Casimir inequalities for the spin-1 Heisenberg chain of linked pentagons

Each cell n ∈ ℤ has spins aₙ, bₙ, cₙ, dₙ and fₙ of length 1 (ħ = 1), and

H = Σₙ [−2 (aₙ·bₙ + bₙ·dₙ + dₙ·fₙ + aₙ·cₙ + cₙ·fₙ) + fₙ·aₙ₊₁].

Bound the ground-state energy per cell, e, in exact rationals by adding angular momenta.

Bounds and percentage ranges are rounded outwards (lower ends down, upper ends up). The gap and percentages come from the printed bounds.

Averaged over n, let x = ⟨aₙ·bₙ + dₙ·fₙ⟩/2, y = ⟨bₙ·dₙ⟩, z = ⟨aₙ·cₙ + cₙ·fₙ⟩/2 and u = ⟨fₙ·aₙ₊₁⟩, so that e = −4x − 2y − 4z + u. A block here is two groups of spins, with one coupling inside each and one between them. The pairs in a group of total length A add up to [A(A + 1) − Σs(s + 1)]/2, and groups of lengths A ≥ B have a scalar product in [−B(A + 1), AB]. A block's lowest level, averaged over its images under the lattice's symmetries, is a linear inequality on the means, and a linear program combines these.

Single bonds give x ≤ 1, y ≤ 1, z ≤ 1 and u ≥ −2, so e ≥ −4 − 2 − 4 − 2 = −12. Such blocks of three, four, five or six gain nothing in x, y, z and u alone.

All two-group blocks of up to six among seven consecutive spins (ordered a₁, b₁, c₁, d₁, f₁, a₂, …), with 18 unknowns, stay at −12.

From above, take products of blocks in which two groups at full length are coupled to their least total spin. The projection theorem gives the moments, and a bond between blocks has their product. Periods of 1 and 2 cells were searched.
- Single spins, repeated every two cells: point a₁, b₁, c₁, d₁, f₁ up and a₂, b₂, c₂, d₂, f₂ down. Then x = 1, y = 1, z = 1 and u = −1, so e ≤ −11.
- Pairs: nothing lower was found.
- Up to five spins: nothing lower was found.

Numerically, weighted clusters of 8 spins certify e ≥ −11.289 (0.1 s for the best cluster tried), and a matrix-product state of bond dimension 32 certifies e ≤ −11.196 (2 s). The gap between the rational bounds −12 and −11 is 1.00, about 8.9% of |e| ≈ 11.196. By the numerical bounds, the rational lower bound's own error is 71 to 81% of that gap.

The matrix-product state has x = 0.9898, y = 0.9970, z = 0.9867 and u = −1.2967 (uncertified). Its excess over −12 is the sum of each inequality's slack times its multiplier:

inequality | slack | multiplier | product
x ≤ 1 | 0.0102 | 4 | 0.0408
y ≤ 1 | 0.0030 | 2 | 0.0060
z ≤ 1 | 0.0133 | 4 | 0.0532
u ≥ −2 | 0.7033 | 1 | 0.7033

These products, from the rounded means, add up to 0.8033.